A four-state model of the π population of B4 in OHCHCHBH₂, bounded by hand

C₂H₅BO is the planar all-trans zigzag OH–CH–CH–BH₂, numbered 1 to 4 in that order. Its chain bonds lie in the yz plane at ±30° to +y, with the even atoms towards +z, and all its angles are 120°, with the zigzag continued by the H on O1. It has O1–C2 = 1.33, C2–C3 = 1.36, C3–B4 = 1.52, O–H = 0.97, C–H = 1.09 and B–H = 1.19 Å. Take the Coulomb Hamiltonian Ĥ of 4 π electrons (26 more are frozen) in 4 orbitals: π₁² π₂² of Hartree–Fock (RHF) in cc-pVDZ, and the 2 virtual π combinations closest to the STO-3G space. A is the π population of B4, the number of electrons in its atomic orbital. Atomic orbitals are the valence STO-3G functions, projected on the active orbitals and Löwdin-orthogonalized.

Keep only the RHF determinant Φ and the normalized parts π₂² → π₃² of ĤΦ, π₂ → π₃ of AΦ and π₂² → π₄² of ĤΦ. In that order, rounding defines a finite model. With rows separated by semicolons, the energy above Φ's, in 0.01 Eh, is
H = [0, 7, 0, 8; 7, 67, 1, 13; 0, 1, 34, 2; 8, 13, 2, 93],
and A = 0.1935 + 0.01B, with
B = [0, 0, 32, 0; 0, 86, 32, 0; 32, 32, 43, 0; 0, 0, 0, 56].
Enclose ⟨B⟩ in the lowest eigenvector ψ of H, whose eigenvalue is E₀. Bounds are rounded outwards.

The bounds on s² and 2sΔ, and the second proof's energy U, are rounded up before they are used. Widths and the percentage come from the printed numbers.

Without its first row and column, H has Gershgorin discs that start at 67 − 1 − 13 = 53, 34 − 1 − 2 = 31 and 93 − 13 − 2 = 78. By interlacing, its second eigenvalue is at least β = 31. The discs of B give −32 ≤ B ≤ 118. A trial vector with mean energy U and variance σ² is within an angle of ψ whose sine s obeys s² ≤ σ²/(σ² + (β − U)²). If B has mean b and variance Δ² in it, splitting ψ along and across it gives b − 2sΔ − s²(b + 32) ≤ ⟨B⟩ ≤ b + 2sΔ + s²(118 − b).

Φ itself has U = b = 0, σ² = 7² + 8² = 113 and Δ² = 32² = 1024. So s² ≤ 113/(113 + 31²) ≈ 0.106, 2sΔ ≤ 20.9, and ⟨B⟩ lies in [−25, 34].

First-order perturbation theory gives (1, −7/67, 0/34, −8/93), and 20 times that rounds to v = (20, −2, 0, −2). Then v·v = 408, Hv = (−30, −20, −6, −52) and Bv = (0, −172, 576, −112), so U = −456/408 ≈ −1.11765, σ² = 4040/408 − U² ≈ 8.6528, b = 568/408 ≈ 1.392 and Δ² = 373904/408 − b² ≈ 914.5. So s² ≤ 8.6528/(8.6528 + 32.118²) ≈ 0.00832, 2sΔ ≤ 5.52, and ⟨B⟩ lies in [−5, 8].

Correcting each entry but the first by its residual over H_ii − U gives (20, −2 + 22.2/68.1, 6/35.1, −2 + 54.2/94.1), and 5 times that rounds to v = (100, −8, 1, −7). Then v·v = 10114, Hv = (−112, 74, 12, 47) and Bv = (32, −656, 2987, −392), so U = −12109/10114 ≈ −1.197251, σ² = 20373/10114 − U² ≈ 0.58093, b = 14179/10114 ≈ 1.402 and Δ² = 9507193/10114 − b² ≈ 938.0. So s² ≤ 0.58093/(0.58093 + 32.197²) ≈ 0.000561, 2sΔ ≤ 1.46, and ⟨B⟩ lies in [−0.1, 3.0].

A second proof needs no gap. If H + λB − L is positive, its mean in ψ gives λ⟨B⟩ ≥ L − E₀ ≥ L − U, with U = −1.1972 from the last v. Each L is just under the lowest eigenvalue of H + λB, found numerically, at the best of 12 round λ of each sign. For λ = 0.02 and L = −1.1875 that matrix is [1.1875, 7, 0.64, 8; 7, 69.9075, 1.64, 13; 0.64, 1.64, 36.0475, 2; 8, 13, 2, 95.3075]. Eliminating from the last row up, exactly but shown rounded, leaves [0.51599, 5.9088, 0.47212; 5.9088, 68.13429, 1.3672; 0.47212, 1.3672, 36.00553], then [0.5098, 5.89087; 5.89087, 68.08238], and finally 0.5098 − 5.89087²/68.08238 ≈ 9×10⁻⁵. All pivots are positive, so ⟨B⟩ ≥ (−1.1875 + 1.1972)/0.02 = 0.485.

For λ = −0.02 and L = −1.2418 that matrix is [1.2418, 7, −0.64, 8; 7, 66.5218, 0.36, 13; −0.64, 0.36, 34.3818, 2; 8, 13, 2, 93.1218]. Eliminating from the last row up, exactly but shown rounded, leaves [0.55453, 5.88318, −0.81182; 5.88318, 64.70697, 0.0808; −0.81182, 0.0808, 34.33885], then [0.53534, 5.88509; 5.88509, 64.70678], and finally 0.53534 − 5.88509²/64.70678 ≈ 9×10⁻⁵. All pivots are positive, so ⟨B⟩ ≤ (−1.2418 + 1.1972)/(−0.02) = 2.23.

The second proof's interval is 1.8 times narrower than the first proof's best. Together they put ⟨B⟩ in [0.485, 2.23], and this model's ⟨A⟩ in [0.19835, 0.2158]. Diagonalization (uncertified) gives E₀ = −1.2044, a second eigenvalue of 33.9 against β = 31, and ⟨B⟩ = 1.348, of whose size the width is 129%. With all ¹A′ states of these orbitals, ⟨A⟩ would be 0.184; the bounds cover neither the truncation nor the rounding.